A particle in a polyomino of 21 squares

· · · A · ·
B C D E F ·
G H I J K L
M N O P Q ·
· R S T U ·

A to U are unit squares. Bound the lowest eigenvalue λ of the continuum −∇² in the lettered region, with ψ = 0 on its walls. Where is the coarse lower bound's slack?

Bounds are rounded outwards (lower ones down, upper ones up). Gaps come from the printed bounds.

Enlarging the region lowers λ, so the enclosing 6×5 box gives λ ≥ π²(1/36 + 1/25) ≥ 0.6689. Rounding it into a disc of the same area 21 also lowers it (Faber–Krahn), so λ ≥ 2.4048²π/21 ≥ 0.8651. Along a wall-to-wall chord of length ℓ, the kinetic energy is at least π²/ℓ² per unit probability. Summed over the axis-parallel chords through a point, 1/ℓ² is 1/36 + 1/25 = 61/900 in J; 1/25 + 1/25 = 2/25 in E and P; 1/36 + 1/16 = 13/144 in H, I and K; 1/25 + 1/16 = 41/400 in C, D, F, N, O, Q and T; 1/16 + 1/16 = 1/8 in R, S and U; 1/36 + 1/9 = 5/36 in G; and no less in A, B, L and M. So λ ≥ 61π²/900 ≥ 0.6689.

The inscribed 4×4 rectangle CDEFHIJKNOPQRSTU gives λ ≤ π²/8 ≤ 1.234. A better trial state mixes the normalized ground states of two rectangles, each extended by zero: u₁ on CDEFHIJKNOPQRSTU (4×4, level 1.234) and u₂ on BCDEFGHIJKMNOPQ (5×3, level 1.492). Where they overlap, (∫uᵢuⱼ, ∫∇uᵢ·∇uⱼ) is (0.828, 0.839) for u₁u₂. These are rounded to the safe side, and ψ = 5u₁ + 2u₂ has ∫ψ² ≥ 45.56 and ∫|∇ψ|² ≤ 53.598, so λ ≤ 1.177.

Hersch's method gives each shared edge its own number p, and adds p∫ψ² over that edge to the energy on one side and −p∫ψ² on the other, which changes nothing in total. Each square then separates into intervals with these Robin coefficients at their ends (∞ at walls), and λ is at least the lowest square's level. The table gives each interval's two coefficients and its ground state, with rounded constants and coordinates measured within the square, and adds up the exact levels, each rounded down.

square | x ends: ground state | y ends: ground state | level ≥
A | (∞, ∞): sin(πx) | (−2.99, ∞): sinh(2.97(1−y)) | 9.869 − 8.848 = 1.021
B | (∞, −0.9): sin(0.542x) | (−0.74, ∞): sin(0.861(1−y)) | 0.294 + 0.740 = 1.034
C | (0.9, −0.28): sin(0.551x + 0.55) | (−0.75, ∞): sin(0.845(1−y)) | 0.303 + 0.713 = 1.016
D | (0.28, −0.1): cos(0.379x − 0.64) | (−0.69, ∞): sin(0.935(1−y)) | 0.143 + 0.874 = 1.017
E | (0.1, 0.86): cos(0.884x − 0.11) | (−0.64, 2.99): sin(0.493(1−y) + 0.16) | 0.781 + 0.242 = 1.023
F | (−0.86, ∞): sin(0.639(1−x)) | (−0.79, ∞): sin(0.777(1−y)) | 0.408 + 0.604 = 1.012
G | (∞, −0.92): sin(0.486x) | (0.17, 0.74): cos(0.886y − 0.19) | 0.236 + 0.784 = 1.020
H | (0.92, −0.3): sin(0.533x + 0.53) | (0.12, 0.75): cos(0.858y − 0.14) | 0.284 + 0.735 = 1.019
I | (0.3, 0.11): cos(0.623x − 0.45) | (0.06, 0.69): cos(0.792y − 0.076) | 0.388 + 0.627 = 1.015
J | (−0.11, 0.71): cos(0.658x + 0.17) | (0.05, 0.64): cos(0.763y − 0.065) | 0.432 + 0.582 = 1.014
K | (−0.71, 2.99): sin(0.298(1−x) + 0.099) | (0.27, 0.79): cos(0.962y − 0.27) | 0.089 + 0.924 = 1.013
L | (−2.99, ∞): sinh(2.97(1−x)) | (∞, ∞): sin(πy) | −8.848 + 9.869 = 1.021
M | (∞, −1.34): sinh(1.05x) | (∞, −0.17): sin(1.45y) | −1.093 + 2.115 = 1.022
N | (1.34, −0.37): sin(0.597x + 0.42) | (1.18, −0.12): cos(0.819y − 0.96) | 0.356 + 0.670 = 1.026
O | (0.37, 0.12): cos(0.676x − 0.50) | (0.81, −0.06): cos(0.746y − 0.83) | 0.457 + 0.556 = 1.013
P | (−0.12, 0.74): cos(0.662x + 0.18) | (0.82, −0.05): cos(0.759y − 0.82) | 0.437 + 0.575 = 1.012
Q | (−0.74, ∞): sin(0.861(1−x)) | (0.82, −0.27): sin(0.526y + 0.57) | 0.740 + 0.276 = 1.016
R | (∞, −0.41): sin(1.26x) | (∞, −1.18): sinh(0.748y) | 1.575 − 0.560 = 1.015
S | (0.41, 0.11): cos(0.692x − 0.53) | (∞, −0.81): sin(0.741y) | 0.479 + 0.548 = 1.027
T | (−0.11, 0.83): cos(0.710x + 0.15) | (∞, −0.82): sin(0.722y) | 0.503 + 0.520 = 1.023
U | (−0.83, ∞): sin(0.702(1−x)) | (∞, −0.82): sin(0.722y) | 0.492 + 0.520 = 1.012

Hence λ ≥ 1.012, set by F, P and U. Subdividing tightens this. Each row below uses the optimal p on its grid for the lower bound, and Rayleigh–Ritz with piecewise biquadratic functions for the upper one. Graded parts grow as 1:3:5:… from both ends.

parts per side | numbers p | functions | lower | upper | gap/upper | time
1 | 31 | 63 | 1.017 | 1.051 | 3.2% | 10 ms
2 equal | 146 | 293 | 1.027 | 1.048 | 2.0% | 20 ms
4 equal | 628 | 1257 | 1.0358 | 1.0454 | 0.92% | 70 ms
8 equal | 2600 | 5201 | 1.0404 | 1.0447 | 0.41% | 0.3 s
8 graded | 2600 | 5201 | 1.0422 | 1.0444 | 0.21% | 0.4 s
16 graded | 10576 | 21153 | 1.04365 | 1.04425 | 0.057% | 1.9 s

The certificate's 1.012 closes 82% of the gap between Faber–Krahn's 0.8651 and the upper bound 1.04425.

With undivided squares, the best p makes all 21 levels equal, and their Lagrange multipliers act as probabilities. On the best trial state the 21 inequalities have a total slack of 1.04425 − 1.017 ≈ 0.027. The shares, uncertified, are:

square | multiplier | trial probability | slack
I | 16.3% | 16.7% | 0.2%
O | 14.8% | 15.1% | 0.6%
J | 13.0% | 13.2% | 0.3%
P | 11.8% | 12.1% | 0.1%
H | 9.2% | 9.3% | 0.7%
N | 7.3% | 7.1% | 31.7%
D | 4.1% | 4.1% | 2.8%
E | 4.1% | 3.7% | 24.2%
K | 3.6% | 3.2% | 20.0%
S | 3.1% | 3.1% | 0.4%
Q | 2.6% | 2.6% | 2.2%
T | 2.5% | 2.5% | <0.1%
C | 2.2% | 2.3% | <0.1%
G | 1.6% | 1.5% | 0.4%
R | 1.0% | 1.0% | 4.6%
F | 0.9% | 0.8% | 2.9%
M | 0.8% | 0.7% | 4.7%
U | 0.5% | 0.5% | <0.1%
B | 0.4% | 0.4% | <0.1%
A | 0.1% | 0.1% | 2.3%
L | 0.1% | <0.1% | 1.9%